Temple and Lehmann bounds for a potential that changes its power in the p wave

In the continuum in three dimensions, H = −∇² + V(r) (ħ = 1, mass ½), with V(r) = 4r²/(1 + r). Bound the lowest level E with ℓ = 1, using N-term polynomials in r times r² e^(−1.5r) or in r² times r² e^(−0.5r²) as reduced radial functions. Errors are relative to the kinetic energy.

Bounds are rounded outwards (lower ones down, upper ones up), and Temple's parameter ρ is rounded down. Errors and the gap come from the printed numbers.

Temple's bound, E ≥ ⟨H⟩ − σ²/(ρ − ⟨H⟩) with σ² = ⟨H²⟩ − ⟨H⟩², follows from (H − E)(H − ρ) ≥ 0. It needs a ρ above ⟨H⟩ and no higher than the rest of this sector's spectrum. Interval arithmetic shows V + 2/r² ≥ 18.2362 + 0.145236/sinh²(0.28r) − 17.385984 sech²(0.28r). That Pöschl–Teller potential, a constant plus α²s(s − 1)/sinh²(αr) − α²b(b + 1) sech²(αr) with α = 0.28, s = 1.95 and b = 14.4, adds −α²(b − s − 2n)² to that constant for n nodes. It therefore has its second level at 18.2362 − (0.28·10.45)² ≈ 9.675, so take ρ = 9.6. For reference, node counting gives 6.16917979 < E < 6.16917980, with a kinetic energy near 2.52. The tables give the N-term Ritz upper bound, that state's variance and Temple bound, and Lehmann's lower bound. Brackets give errors from the middle of the node count's interval.

For u = r² e^(−1.5r), Hu/u = 6/r − 2.25 + 4r²/(1 + r). ⟨1/r⟩ = 3/4 = 0.75 and ⟨r²/(1 + r)⟩ ≈ 1.070265, so ⟨H⟩ ≈ 6.53106. The square is 36/r² − 27/r + 5.0625 + 48r/(1 + r) − 18r²/(1 + r) + 16r⁴/(1 + r)², so ⟨H²⟩ ≈ 27.000 − 20.250 + 5.063 + 28.627 − 19.265 + 24.967 ≈ 46.142 and σ² ≈ 3.487. Temple subtracts 3.487/3.069 ≈ 1.136.
With u normalized and ru added, the matrices of 1, H and H² are S ≈ [[1, 1.66667], [1.66667, 3.33333]], H ≈ [[6.53106, 11.3023], [11.3023, 25.5588]] and G ≈ [[46.1418, 81.1443], [81.1443, 216.151]]. From the unrounded entries, Ritz's equation is λ² − 17.3786λ + 70.5327 ≈ 0. Lehmann's bound, the best Temple bound in the span, is the root below ρ of det(G − ρH − λ(H − ρS)), here λ² − 26.3957λ + 115.059 ≈ 0.
N | Ritz | its σ² | its Temple bound | Lehmann
1 | 6.54 (15%) | 3.49 | 5.39 (31%) | 5.39 (31%)
2 | 6.46 (12%) | 4.38 | 5.06 (44%) | 5.50 (27%)
3 | 6.29 (4.8%) | 1.34 | 5.88 (11%) | 6.077 (3.7%)
4 | 6.1854 (0.64%) | 0.323 | 6.090 (3.1%) | 6.132 (1.5%)
6 | 6.1763 (0.28%) | 0.211 | 6.114 (2.2%) | 6.157 (0.48%)
8 | 6.16946 (0.011%) | 0.0161 | 6.1647 (0.18%) | 6.1673 (0.075%)
At N = 8 (1.0 s), the Ritz state's innermost 1% of probability carries 70% of σ², and its outermost 1% carries 15%.

For u = r² e^(−0.5r²), Hu/u = 5 − r² + 4r²/(1 + r). ⟨r²⟩ = 5/2 = 2.5 and ⟨r²/(1 + r)⟩ ≈ 0.919438, so ⟨H⟩ ≈ 6.177752. The square is 25 − 10r² + r⁴ + 40r²/(1 + r) − 8r⁴/(1 + r) + 16r⁴/(1 + r)², so ⟨H²⟩ ≈ 25.00000 − 25.00000 + 8.75000 + 36.77752 − 23.46364 + 16.16648 ≈ 38.23036 and σ² ≈ 0.06574. Temple subtracts 0.06574/3.422 ≈ 0.01921.
Adding r²u gives S ≈ [[1, 2.5], [2.5, 8.75]], H ≈ [[6.17775, 15.4818], [15.4818, 63.3231]] and G ≈ [[38.2304, 96.2587], [96.2587, 483.66]]. From the unrounded entries, Ritz's equation is λ² − 15.98773λ + 60.60305 ≈ 0. Lehmann's is λ² − 17.33477λ + 68.83403 ≈ 0.
N | Ritz | its σ² | its Temple bound | Lehmann
1 | 6.1778 (0.34%) | 0.0657 | 6.158 (0.44%) | 6.158 (0.44%)
2 | 6.1776 (0.33%) | 0.0645 | 6.158 (0.44%) | 6.1594 (0.39%)
3 | 6.16966 (0.019%) | 0.00664 | 6.1677 (0.059%) | 6.1680 (0.047%)
4 | 6.169383 (0.0081%) | 0.00332 | 6.16841 (0.031%) | 6.16844 (0.029%)
6 | 6.169198 (0.00072%) | 0.000447 | 6.16906 (0.0048%) | 6.16906 (0.0048%)
8 | 6.1691828 (0.00012%) | 0.000103 | 6.169152 (0.0011%) | 6.169153 (0.0011%)
At N = 8 (1.7 s), the Ritz state's innermost 1% of probability carries 38% of σ², and its outermost 1% carries 15%. The node count's ρ = 9.73 would take Lehmann's bound to 6.169154 (0.0010%).

With ρ = 9.6, the tables give at best 6.169153 ≤ E ≤ 6.1691828, a gap of 0.0012%.